A conformal image of the disc, of degree 11 and with twofold symmetry

The region is the image of |z| < 1 under f = z + z³/3 + z⁵/5 + z⁷/28 + z⁹/36 + z¹¹/44. Bound the lowest eigenvalue λ of the continuum −∇² with a hard wall.

Bounds are rounded outwards (lower ones down, upper ones up). Gaps and percentages come from the printed bounds.

Here f′ = 1 + z² + z⁴ + z⁶/4 + z⁸/4 + z¹⁰/4. As (1 − z²)f′ = 1 − 3z⁶/4 − z¹²/4 has a positive real part, f is close-to-convex and so one-to-one (Kaplan). Pulled back to the disc, with z = r exp(iθ), the problem is −∇²ψ = λ|f′|²ψ. The area is π(1 + 1/3 + 1/5 + 1/112 + 1/144 + 1/176) ≤ 1.55489π, so with j = 2.4048255…, Faber–Krahn gives λ ≥ j²/1.55489 ≥ 3.719. The trial state 1 − r² gives λ ≤ 1/(1/6 + 1/60 + 1/210 + 1/8064 + 1/15840 + 1/27456) ≤ 5.311. The torsion function solves −∇²w₁ = |f′|² term by term:

source | term of w₁ | ∫source×w₁/π
1 | (1 − r²)/4 | 0.154738
r⁴ | (1 − r⁶)/36 | 0.027703
r⁸ | (1 − r¹⁰)/100 | 0.011496
r¹²/16 | (1 − r¹⁴)/3136 | 0.000394
r¹⁶/16 | (1 − r¹⁸)/5184 | 0.000249
r²⁰/16 | (1 − r²²)/7744 | 0.000172
2r² × cos 2θ | (r² − r⁴)/6 × cos 2θ | 0.020383
2r⁶ × cos 2θ | (r² − r⁸)/30 × cos 2θ | 0.008511
r¹⁰/2 × cos 2θ | (r² − r¹²)/280 × cos 2θ | 0.001170
r¹⁴/8 × cos 2θ | (r² − r¹⁶)/2016 × cos 2θ | 0.000185
r¹⁸/8 × cos 2θ | (r² − r²⁰)/3168 × cos 2θ | 0.000128
2r⁴ × cos 4θ | (r⁴ − r⁶)/10 × cos 4θ | 0.004105
r⁸/2 × cos 4θ | (r⁴ − r¹⁰)/168 × cos 4θ | 0.000559
r¹²/2 × cos 4θ | (r⁴ − r¹⁴)/360 × cos 4θ | 0.000352
r¹⁶/8 × cos 4θ | (r⁴ − r¹⁸)/2464 × cos 4θ | 0.000060
r⁶/2 × cos 6θ | (r⁶ − r⁸)/56 × cos 6θ | 0.000163
r¹⁰/2 × cos 6θ | (r⁶ − r¹²)/216 × cos 6θ | 0.000104
r¹⁴/2 × cos 6θ | (r⁶ − r¹⁶)/440 × cos 6θ | 0.000073
r⁸/2 × cos 8θ | (r⁸ − r¹⁰)/72 × cos 8θ | 0.000065
r¹²/2 × cos 8θ | (r⁸ − r¹⁴)/264 × cos 8θ | 0.000045
r¹⁰/2 × cos 10θ | (r¹⁰ − r¹²)/88 × cos 10θ | 0.000022

The last column adds up to m₁ ≤ 0.23068. The disc with the same torsional rigidity πm₁ has a lower level (Kohler-Jobin), so λ ≥ j²/√(8m₁) ≥ 4.2571. Iterate −∇²wₙ₊₁ = |f′|²wₙ exactly, with mₙ = ∫|f′|²wₙ/π and m₀ = area/π. Then wₙ has the energy m₂ₙ₋₁/m₂ₙ, an upper bound, and the variance m₂ₙ₋₂/m₂ₙ − (m₂ₙ₋₁/m₂ₙ)². From below, Payne–Rayner's (∫ψ)² ≥ (4π/λ)∫ψ² gives λ²ⁿ⁺¹ ≥ 4/m₂ₙ, and Temple can use λ₂ ≥ 7.43, twice Faber–Krahn's bound (Krahn–Szegő).

n | m₂ₙ₋₁ | m₂ₙ | variance | Payne–Rayner | Temple | upper | Temple's gap/upper | time so far
1 | 0.2306743 | 0.04541764 | 8.44 | 4.4491 | 1.489 | 5.079 | 71% | 6 ms
2 | 0.009249304 | 0.001897859 | 0.18 | 4.6212 | 4.803 | 4.874 | 1.5% | 40 ms
3 | 0.0003902866 | 8.032084×10⁻⁵ | 0.0177 | 4.6884 | 4.8522 | 4.8591 | 0.14% | 0.1 s

The best mixtures of the first two, three and four iterates put λ in [4.821, 4.864], [4.8560, 4.8572] and [4.857051, 4.857055]. Against the last upper bound, Faber–Krahn is 23% too low, and Kohler-Jobin 12%.